Is there a gap in a qubit chain with the move 010 ↔ 100?

Each site of an infinite chain has the states |0⟩, |1⟩, and H = Σhᵢ, where hᵢ acts on 3 consecutive sites as P₁ + P₂, with orthogonal projectors on
P₁: 2|010⟩ − 3|100⟩
P₂: |110⟩
Bound Δ, the infimum of the positive spectrum over all finite defects and domain walls between zero-energy states.

All bounds are rounded outwards (lower ones down, upper ones up). The percentage width comes from the printed bounds, as does the percentage after “at least”, which is rounded down.

The moves conserve the count N(1). Up to period 3, the repeating patterns on which no term acts are 0 and 1.

Upper bounds. H maps a finite defect in such patterns only to other shapes and positions of it, and any positive level among these is at least Δ (z is the Bloch phase per step, tried at ±1). A search of hundreds of defects for low levels gave these examples:
- …111 00110 111… and …111 010110 111… form a closed class, which stays in place. On it 13H = [[35,−6], [−6,30]]. Here the lowest level is 2.
- …111 00 111… and …111 010 111… form a closed class, which stays in place. On it 13H = [[22,−6], [−6,17]]. Here the lowest level is 1.
- …000 1 000… only hops, in steps of 1. On it 13H = 13 − 6z − 6z⁻¹. At z = 1 this is 1/13.
- …000 1010 111… reaches more than 1000 shapes. Keeping 3, 10, 40, 200, 1000 of them, always adding the narrowest neighbour (widths up to 5, 7, 11, 22, 47), and minimizing ⟨H²⟩/⟨H⟩, which ignores zero modes, gives Δ ≤ 0.459, 0.227, 0.0879, 0.07180, 0.0711739.

On 4 sites, h₁+h₂ splits the strings on which it acts into connected classes:
0010 0100 1000: [[4,−6,0], [−6,13,−6], [0,−6,9]]/13, eigenvalues 0, 7/13, 19/13
0101 1001: [[4,−6], [−6,9]]/13, eigenvalues 0, 1
0110 (and 2 more with this spectrum): 1
1010 1100: [[4,−6], [−6,22]]/13, characteristic polynomial 13x² − 26x + 4, eigenvalues (13 − 3√13)/13, (13 + 3√13)/13

On 5 sites, h₁+h₂+h₃ has these classes:
00010 00100 01000 10000: [[4,−6,0,0], [−6,13,−6,0], [0,−6,13,−6], [0,0,−6,9]]/13, characteristic polynomial x(x − 1)(169x² − 338x + 97), eigenvalues 0, (13 − 6√2)/13, 1, (13 + 6√2)/13
00101 01001 10001: [[4,−6,0], [−6,13,−6], [0,−6,9]]/13, eigenvalues 0, 7/13, 19/13
00110 (and 6 more with this spectrum): 1
01010 01100 10010 10100 11000: [[8,−6,−6,0,0], [−6,22,0,0,0], [−6,0,13,−6,0], [0,0,−6,13,−6], [0,0,0,−6,22]]/13, eigenvalues 0.121, 0.637, 1.36, 1.88, …
01011 10011: [[4,−6], [−6,9]]/13, eigenvalues 0, 1
10101 11001: [[4,−6], [−6,22]]/13, characteristic polynomial 13x² − 26x + 4, eigenvalues (13 − 3√13)/13, (13 + 3√13)/13
11010 11100: [[17,−6], [−6,22]]/13, eigenvalues 1, 2

Lower bounds. Let εₘ be the least nonzero level of m consecutive terms with open ends. Terms more than 2 apart commute, so their products are ≥ 0, and ‖h‖ ≤ 1. Squaring the block and adding its translates, as Knabe did, then gives Δ ≥ (mεₘ − 2²)/(m − 2), which no length below makes positive. More flexibly, a semidefinite program makes Σᵢⱼhᵢhⱼ/(m − |i − j|) − γΣhᵢ/m + Y⊗1 − 1⊗Y ≥ 0 on the block, where Y acts on the excited states of m − 1 terms, within each class of strings that they connect. Over all translates Y cancels and only distant products are missing, so H² ≥ γH and Δ ≥ γ.
m | largest matrix | εₘ ≥ | in the class of | unknowns in Y | γ | seconds
3 | 5 | 0.1206 | 01010 | 10 | fails (≈ −0.10) | 0.03
4 | 9 | 0.0997 | 001010 | 38 | 0.0711717 | 0.1
5 | 14 | 0.0890 | 0001010 | – | not run | 0.03
6 | 28 | 0.0830 | 00001010 | – | not run | 0.05
7 | 48 | 0.0793 | 000001010 | – | not run | 0.09
8 | 90 | 0.0769 | 0000001010 | – | not run | 0.2
9 | 165 | 0.0753 | 00000001010 | – | not run | 0.3

What mattered at m = 4. Each version of that inequality is limited by a worst block state (uncertified), whose products at distance 0, 1, … add up to about the best γ, in units of its energy. With Y = 0 it has 9, 27, 33, 31% of its energy on successive terms, whereas Y forces equal shares.
version | % of its energy in the leading parts of h | products by distance | γ
Y = 0 | P₁: 65, P₂: 35 | 1.000, −0.948, −0.344, ≈0 | none
no products beyond distance 2 | P₁: 78, P₂: 22 | 1.0000, −0.8263, −0.1025 | 0.0711717
full | P₁: 78, P₂: 22 | 1.0000, −0.8263, −0.1025, ≈0 | 0.0711717

So 0.0711717 ≤ Δ ≤ 0.0711739, a width of 0.0031% of the upper bound. The level ε₉ exceeds Δ by at least 5.7%.